The scattering length of the finite-range potential r³(1 − r³) in the s wave, bounded by its Born series

In the continuum in three dimensions, H = −∇² + g v(r) (ħ = 1, mass ½), with v(r) = r³(1 − r³) for r < 1 and v = 0 beyond. At zero energy and ℓ = 0 the radial function R approaches 1 − a/r. How tightly do N Born terms confine a at g = 400 and g = −13.7, and what changes with ℓ = 1?

Bounds are rounded outwards (lower ones down, upper ones up), as is the limit on the eigenvalues x, but coefficients in formulas go to the nearest. Percentages, except shares of μ, come from the printed numbers.

Expand R = Σ(−g)ⁿfₙ from the free solution f₀ = 1. Later orders are bounded and solve −fₙ₊₁″ − 2fₙ₊₁′/r = v fₙ with fₙ₊₁′(1) = −fₙ₊₁(1). Then a = m₀g − m₁g² + m₂g³ − …, with mₙ = fₙ₊₁(1).

v f₀ = r³ − r⁶
f₁ = 3/40 − r⁵/30 + r⁸/72
m₀ = 1/18 ≈ 0.05555556
v f₁ = 3r³/40 − 3r⁶/40 − r⁸/30 + 17r¹¹/360 − r¹⁴/72
f₂ = 631/124800 − r⁵/400 + r⁸/960 + r¹⁰/3300 − 17r¹³/65520 + r¹⁶/19584
m₁ = 29/7854 ≈ 0.003692386
m₂ = 265093/1074427200, m₃ ≈ 0.00001649149, m₄ ≈ 1.102316×10⁻⁶, m₅ ≈ 7.368047×10⁻⁸, m₆ ≈ 4.924916×10⁻⁹

These are moments of a positive measure μ on the eigenvalues x of the Birman–Schwinger kernel K = √v (−∇²)⁻¹ √v, and a = ∫ g dμ/(1 + gx). Here Tr K = 3/40 = 0.075 and Tr K² = 7/1560 ≈ 0.0044872, which exceeds each x², so 0 < x < 1/14.9. For g > −14.9, Jensen's inequality for dμ shows that (g/18)/(1 + 87g/1309) is below a for repulsion and above it for attraction. For x dμ it gives a ≤ g/18 − (29g²/7854)/(1 + 0.0668212g). For (1 − 14.9x)dμ, whose mean is (m₁ − 14.9m₂)/(m₀ − 14.9m₁) ≈ 0.0298976, it gives a ≥ 0.000972008g/(1 + 0.0298976g) + 0.0545835g/(1 + 10g/149). With m₀m₂ − m₁² ≈ 7.3486×10⁻⁸, m₀m₃ − m₁m₂ ≈ 5.1730×10⁻⁹ and m₁m₃ − m₂² ≈ 1.7454×10⁻¹¹, the two-point Gauss rule sharpens the first formula to (g/18 + 0.000218434g²)/(1 + 0.0703948g + 0.000237511g²). Decimals are shown rounded, while these formulas, the Born sums and the bounds use unrounded ones. The tables use such rules for N moments, fixing nodes at the ends of the range as needed (Radau, Lobatto), and gaps are relative to a as found by direct integration.

At g = 400 the series diverges, its radius being below m₀/m₁ ≈ 15.05:
N | Born sum | lower | upper | gap
1 | 22.22 | 0.798 | 22.3 | 2520%
2 | −568.6 | 0.805 | 1.006 | 24%
3 | 15220 | 0.814 | 0.917 | 12%
4 | −407000 | 0.8512 | 0.911 | 7.0%
5 | 1.088×10⁷ | 0.8514 | 0.8552 | 0.44%
6 | −2.909×10⁸ | 0.854016 | 0.85508 | 0.12%
7 | 7.778×10⁹ | 0.854019 | 0.854092 | 0.0085%
Direct integration (uncertified) gives 0.854080, so the upper bound has 95% of the slack at N = 4. The hard sphere's a ≤ 1 beats the upper bound up to N = 2.

At g = −13.7 the sector has no bound state, since 13.7 < 14.9:
N | Born sum | lower | upper | gap
1 | −0.7611 | −9.46 | −0.76 | 97%
2 | −1.454 | −9.37 | −8.50 | 9.7%
3 | −2.089 | −9.31 | −8.957 | 3.9%
4 | −2.670 | −9.13 | −8.98231 | 1.6%
5 | −3.202 | −8.9840 | −8.9824509 | 0.017%
Direct integration (uncertified) gives −8.9824530, so the four-term sum misses by 70% and the Gauss rule by 0.0016%.

With ℓ = 1, R approaches r − a/r², R/r = Σ(−g)ⁿfₙ, f₀ = 1 and −fₙ₊₁″ − 4fₙ₊₁′/r = v fₙ with fₙ₊₁′(1) = −3fₙ₊₁(1):
v f₀ = r³ − r⁶
f₁ = 1/40 − r⁵/40 + r⁸/88
m₀ = 1/88 ≈ 0.01136364
v f₁ = r³/40 − r⁶/40 − r⁸/40 + 2r¹¹/55 − r¹⁴/88
f₂ = 223/457600 − r⁵/1600 + r⁸/3520 + r¹⁰/5200 − r¹³/5720 + r¹⁶/26752
m₁ = 35/173888 ≈ 0.0002012790
m₂ = 2285/619736832, m₃ ≈ 6.784093×10⁻⁸
Now Tr K = 1/40 = 0.025, so 0 < x < 1/40. For g > −40, (52488g/5551819)/(1 + 8335g/513216) + 0.00190944g/(1 + g/40) ≤ a ≤ g/88 − (35g²/173888)/(1 + 457g/24948). At g = 400 that is 0.573 ≤ a ≤ 0.679, around the integrated 0.6244, a gap of 17% instead of 12%. The Gauss rule (g/88 + 0.0000349621g²)/(1 + 0.0207892g + 0.0000437698g²) gives a ≥ 0.6213. Numerically, the largest x is 1/54.31 instead of 1/14.96, and its share of μ 96% instead of 99%.